Bounds on BeLiH⁶⁺ (line with spacings R and 2R, R = 1 bohr) carried over from other molecules

Two electrons move in the continuum around fixed nuclei: H, Li and Be lie on a line in that order, with spacings R and 2R, where R = 1. In atomic units Ĥ = h₁ + h₂ + 1/r₁₂, with h = −∇²/2 − 1/r_H − 3/r_Li − 4/r_Be. Energies omit the nuclear repulsion, 3/1 + 12/2 + 4/3 ≈ 10.333. The point group is C∞v, of whose rotations about the z axis only multiples of 45° are used to sort the states. How well do certified results for other charges and sizes bound the energy E of its lowest singlet and triplet, with no new integral?

Bounds are rounded outwards (lower ones down, upper ones up), with L/κ and its weighted sum rounded down. Percentages come from the printed numbers.

Let another molecule have the certified lower bound L, and fit on some of these centres when enlarged κ times. Scaling gives κT − ΣZ/r + 1/r₁₂ ≥ L/κ with its charges Z, where T is the kinetic energy. From a library of solved molecules of comparable charge and size, a linear program picks some, with weights w that use no more repulsion than Ĥ has (Σw ≤ 1), and leave a share t = 1 − Σwκ ≥ 0 of T. If charges totalling z are still missing, they and tT are bounded like a hydrogenic atom, which costs z²/t for singlets and 5z²/(8t) for triplets. Then E is at least Σ wL/κ less that cost. Each row names a molecule, its charges and the centres that it is put on, and κ is the first two centres' distance here over that in the molecule (rounded up if irrational).

singlets of diatomics | L | κ | Z at H | Z at Li | Z at Be | L/κ | w
Li₂⁴⁺ (3, 3) on Li, Be | −10.670 | 2/3 = 2/3 | 0 | 3 | 3 | −16.005 | 0.6
B₂⁸⁺ (5, 5) on H, Be | −29.508 | 3/2 = 1.5 | 5 | 0 | 5 | −19.672 | 0.2
C₂¹⁰⁺ (6, 6) on Li, Be | −44.857 | 2/1.25 = 1.6 | 0 | 6 | 6 | −28.036 | 0.125
C₂¹⁰⁺ (6, 6) on Li, Be | −43.354 | 2/1.5 = 4/3 | 0 | 6 | 6 | −32.516 | 0.075
weighted sum |  | 1 | 1 | 3 | 4 | −19.4806 | 1

No charge is missing, so E ≥ −19.4806.

singlets of up to three centres | L | κ | Z at H | Z at Li | Z at Be | L/κ | w
LiHeH⁴⁺ (1, 2, 3) on H, Li, Be | −9.445 | 1/1.25 = 0.8 | 1 | 2 | 3 | −11.807 | 0.5
BeHe₂⁶⁺ (2, 2, 4) on H, Li, Be | −17.006 | 1/1 = 1 | 2 | 2 | 4 | −17.006 | 0.25
C₂¹⁰⁺ (6, 6) on Li, Be | −44.857 | 2/1.25 = 1.6 | 0 | 6 | 6 | −28.036 | 0.0625
C₂¹⁰⁺ (6, 6) on Li, Be | −43.354 | 2/1.5 = 4/3 | 0 | 6 | 6 | −32.516 | 0.1875
weighted sum |  | 1 | 1 | 3 | 4 | −18.0040 | 1

No charge is missing, so E ≥ −18.0040. From above, the library's best singlet trial function for this shape, that of BeHe₂⁶⁺ (2, 2, 4) on H, Li, Be, with κ = 1, has T ≤ 13.593, 1/r₁₂ ≤ 2.181 and Σ1/r ≥ 0.672 at H, 1.013 at Li and 7.351 at Be, so E ≤ 13.593 + (2.181 − 0.672 − 3·1.013 − 4·7.351) ≤ −17.341.

triplets of diatomics | L | κ | Z at H | Z at Li | Z at Be | L/κ | w
Li₂⁴⁺ (3, 3) on Li, Be | −10.670 | 2/3 = 2/3 | 0 | 3 | 3 | −16.005 | 0.6
B₂⁸⁺ (5, 5) on H, Be | −29.508 | 3/2 = 1.5 | 5 | 0 | 5 | −19.672 | 0.2
C₂¹⁰⁺ (6, 6) on Li, Be | −44.837 | 2/1.25 = 1.6 | 0 | 6 | 6 | −28.024 | 0.125
C₂¹⁰⁺ (6, 6) on Li, Be | −43.352 | 2/1.5 = 4/3 | 0 | 6 | 6 | −32.514 | 0.075
weighted sum |  | 1 | 1 | 3 | 4 | −19.4790 | 1

No charge is missing, so E ≥ −19.4790.

triplets of up to three centres | L | κ | Z at H | Z at Li | Z at Be | L/κ | w
LiHeH⁴⁺ (1, 2, 3) on H, Li, Be | −9.174 | 1/1.25 = 0.8 | 1 | 2 | 3 | −11.468 | 1/7
BeHe₂⁶⁺ (2, 2, 4) on H, Li, Be | −15.348 | 1/1 = 1 | 2 | 2 | 4 | −15.348 | 1/7
Li₂He⁶⁺ (2, 3, 3) on H, Li, Be | −14.277 | 1/1 = 1 | 2 | 3 | 3 | −14.277 | 2/7
BeLi⁵⁺ (4, 3) on Be, Li | −14.909 | 2/2.5 = 0.8 | 0 | 3 | 4 | −18.637 | 2/7
NB¹⁰⁺ (7, 5) on Be, Li | −45.865 | 2/1.25 = 1.6 | 0 | 5 | 7 | −28.666 | 1/7
weighted sum |  | 1 | 1 | 3 | 4 | −17.3300 | 1

No charge is missing, so E ≥ −17.3300. From above, the library's best triplet trial function for this shape, that of LiHeH⁴⁺ (1, 2, 3) on H, Li, Be, with κ = 0.8, has T ≤ 6.564, 1/r₁₂ ≤ 0.393 and Σ1/r ≥ 1.130 at H, 2.412 at Li and 3.391 at Be, so E ≤ 6.564/0.8² + (0.393 − 1.130 − 3·2.412 − 4·3.391)/0.8 ≤ −16.665.

Solving this system directly shows the losses. In brackets is each bound's distance from the direct upper bound, relative to the ionization energy (the ion's ground energy, from a separate trial function, less this level's upper bound: −9.841 + 17.354 = 7.513 for ¹Σ⁺, −9.841 + 16.837 = 6.996 for ³Σ⁺):

spin | direct enclosure | direct, without electron repulsion | carried lower bounds | carried upper bound
singlet | [−17.3546154, −17.3545153] | −19.686 (31%) | −19.4806 (28%), −18.0040 (8.6%) | −17.341 (0.18%)
triplet | [−16.8374577, −16.8374364] | −17.351 (7.3%) | −19.4790 (38%), −17.3300 (7.0%) | −16.665 (2.5%)

The carried bounds alone put the triplet at least 0.0110 above the singlet.